Testing the harmonic approximation for a quartic single well

A particle on the line has H = −d²/dx² + V with V = x⁴/4 − x (ħ²/2m = 1). E₀ is its lowest energy. Let C be the estimate of E₀ from the harmonic approximation at the minimum of V. Prove or refute the claim E₀ ≥ C.

Bounds are rounded outwards (lower ones down, upper ones up), and in the proof C is rounded towards E₀. Gaps and percentages come from the rounded numbers as printed.

V has its least value −3/4 at x = 1, where its second derivative in x is 3. So C = −3/4 + √(3/2) = √6/2 − 3/4 > 0.474.

Take ψ = φ = e^(−(x − 1/2)²/2), so that ψ′/φ = 1/2 − x. Averaging over the normalized φ², x is Gaussian with mean 1/2 and variance 1/2, so ⟨x⟩ = 1/2, ⟨x²⟩ = 3/4 and ⟨x⁴⟩ = 25/16. Then
  kinetic = ⟨x² − x + 1/4⟩ = 3/4 − 1/2 + 1/4 = 1/2
  potential = ⟨x⁴/4 − x⟩ = 25/64 − 1/2 = −7/64
and E₀ ≤ 1/2 − 7/64 = 25/64 < 0.391. That is less than C, so the claim is false.

A valid lower bound. For real W(x), integrating ‖ψ′ + Wψ‖² by parts gives H = A†A + U, with A = d/dx + W and U = V + W′ − W². As A†A ≥ 0, E₀ ≥ inf U, and a number lies under U if the difference can be written with no negative term. With W = kx² + bx + a, U = (1/4 − k²)x⁴ − 2bkx³ − (2ak + b²)x² + (−2ab + 2k − 1)x + b − a², and inf U is largest near a = −0.503, b = 0.524 and k = 0.297. For W = 3x²/10 + x/2 − 1/2,
  W′ = 3x/5 + 1/2 and W² = 9x⁴/100 + 3x³/10 − x²/20 − x/2 + 1/4
  U = 4x⁴/25 − 3x³/10 + x²/20 + x/10 + 1/4
  U − 9/40 = 4x⁴/25 − 3x³/10 + x²/20 + x/10 + 1/40 = (4/25)(x² − 15x/16 − 1/3)² + 77x²/4800 + 13/1800 ≥ 0
so E₀ ≥ 9/40 = 0.225.

So 0.225 ≤ E₀ ≤ 0.391, a gap of 15% of the zero-point energy (1.10). Numerically (uncertified) E₀ ≈ 0.3541. On the same scale the lower bound misses it by 12%, and the upper by 3.4%. C ≈ 0.4747 lies above the numerical E₀ by 11% of that scale.